Handy–Bessis bounds for a linear rotor in the potential 4 cos²θ, with M = 0

A linear rigid rotor at an angle θ to a field has H = J² + V, with V = 4 cos²θ, in units of its rotational constant. Its angular momentum about the field is M = 0, and J is not truncated. Bound the lowest level of this sector, E₀.

Bounds, including derived ones, are rounded outwards (lower ones down, upper ones up). Widths and widening factors come from the printed numbers.

Let z = cos θ, with a prime for d/dz. The lowest state has no node, so μₜ = ∫zᵗψ dz are the moments of a positive measure. For a test function h, (H − E)h = R with
  R = (z² − 1)h″ + 2zh′ + (4z² − E)h.
At E = E₀, ∫Rψ dz = 0. Taking h = zᵗ for even t gives
  4μₜ₊₂ + [t(t + 1) − E]μₜ − t(t − 1)μₜ₋₂ = 0
With μ₀ = 1, in terms of E alone,
  μ₂ = 0.25E
  μ₄ = (8 − 6E + E²)/16
  μ₆ = (−160 + 176E − 26E² + E³)/64
  μ₈ = (7680 − 8272E + 1388E² − 68E³ + E⁴)/256
  μ₁₀ = (−588800 + 642688E − 114032E² + 6508E³ − 140E⁴ + E⁵)/1024

Their Hankel matrix must be positive, also when weighted by 1 − z². For instance,
  μ₄ − μ₂² = 0.5 − 0.375E ≥ 0
  μ₂μ₆ − μ₄² = (−32 − 32E + 62E² − 7E³)/128 ≥ 0
Where that fails, some h has R > 0, which the integral above forbids at E₀. At E = 0.8,
  h = −z² + 2.4
  h′ = −2z
  h″ = −2
  R = −4z⁴ + 4.4z² + 0.08
R is positive for −1 < z < 1, with minimum 0.080 at z = 0. As h > 0 too, the local energy E + R/h exceeds E, and E₀ > 0.8 (Barta).
At E = 1.115,
  h = z⁴ − 6z² + 10.74
  h′ = 4z³ − 12z
  h″ = 12z² − 12
  R = 4z⁶ − 5.115z⁴ + 1.65z² + 0.0249
R is positive for −1 < z < 1, with minimum 0.025 at z = 0. Also h > 0, so E₀ > 1.115.
At E = 1.4,
  h = z² − 2
  h′ = 2z
  h″ = 2
  R = 4z⁴ − 3.4z² + 0.8
R is positive for −1 < z < 1, with minimum 0.078 at z ≈ ±0.652. Here h < 0, so the local energy E + R/h is below E, and E₀ < 1.4.
At E = 1.145,
  h = −z⁴ + 6z² − 10.56
  h′ = −4z³ + 12z
  h″ = −12z² + 12
  R = −4z⁶ + 5.145z⁴ − 1.11z² + 0.0912
R is positive for −1 < z < 1, with minimum 0.025 at z ≈ ±0.356. Here h < 0, so the local energy E + R/h is below E, and E₀ < 1.145.
The table has the best bounds found as more moments are used, each with an exactly checked h. Diagonalization guides the search for E. The interval's width is relative to the first excitation energy in this sector, E₁ − E₀ ≈ 3.16.

moments up to | largest parity block | E₀ | width | seconds
z² | 1 | [−0.1, 4.1] | 1.3 | 0.02
z⁴ | 2 | [0.87, 1.34] | 0.15 | 0.03
z⁶ | 2 | [1.118, 1.140] | 0.0070 | 0.04
z⁸ | 3 | [1.12746, 1.12795] | 1.6×10⁻⁴ | 0.04
z¹⁰ | 3 | [1.1277311, 1.1277376] | 2.1×10⁻⁶ | 0.04
z¹² | 4 | [1.12773403, 1.12773410] | 2.2×10⁻⁸ | 0.05

With moments up to z⁶: leaving out the matrix weighted by 1 − z² widens the interval to [1.118, 1.34], by a factor of 10.

E₀ is concave in the coefficient of z² in V, with slope ⟨z²⟩. The same method gives E₀ ≥ 1.0309371 at 3.6 and E₀ ≥ 1.2216258 at 4.4. The chords to E₀ ≤ 1.12773410 at 4 put ⟨z²⟩ in [0.2347, 0.2420], and diagonalization gives 0.2383.

Perturbation theory about the free rotor multiplies its lowest state by 1 + h₁ + h₂ + …, with
  h₁ = −(2/3)z²
  h₂ = (16z² + 18z⁴)/135
Its partial sums, of the terms as rounded, compare with the best bounds on E₀ as follows.

order | energy term | sum | (sum − nearer bound)/(E₁ − E₀)
0 and 1 | 4/3 ≈ 1.333333 | 1.333333 | 0.065
2 | −32/135 ≈ −0.237037 | 1.096296 | −0.0099
3 | 256/8505 ≈ 0.030100 | 1.126396 | −4.2×10⁻⁴
4 | ≈ 0.003478 | 1.129874 | 6.8×10⁻⁴
5 | ≈ −0.002486 | 1.127388 | −1.1×10⁻⁴
6 | ≈ 0.000233 | 1.127621 | −3.6×10⁻⁵

Let E* be the lowest level for M = 1. With test functions (1 − z²)^(1/2) h,
  R = (z² − 1)h″ + 4zh′ + (4z² + 2 − E)h
  4μₜ₊₂ + [(t + 1)(t + 2) − E]μₜ − t(t − 1)μₜ₋₂ = 0
  μ₂ = −0.5 + 0.25E
  μ₄ = (32 − 14E + E²)/16
  μ₆ = (−1056 + 500E − 44E² + E³)/64
At E = 2.5,
  h = −z² + 3.6
  h′ = −2z
  h″ = −2
  R = −4z⁴ + 4.9z² + 0.2
R is positive for −1 < z < 1, with minimum 0.20 at z = 0. Also h > 0, so E* > 2.5.
At E = 2.83,
  h = z² − 2.7
  h′ = 2z
  h″ = 2
  R = 4z⁴ − 1.63z² + 0.241
R is positive for −1 < z < 1, with minimum 0.075 at z ≈ ±0.451. Here h < 0, so the local energy E + R/h is below E, and E* < 2.83.
Moments up to z¹² put E* in [2.73411102, 2.73411103], and E* − E₀ in [1.60637692, 1.60637700].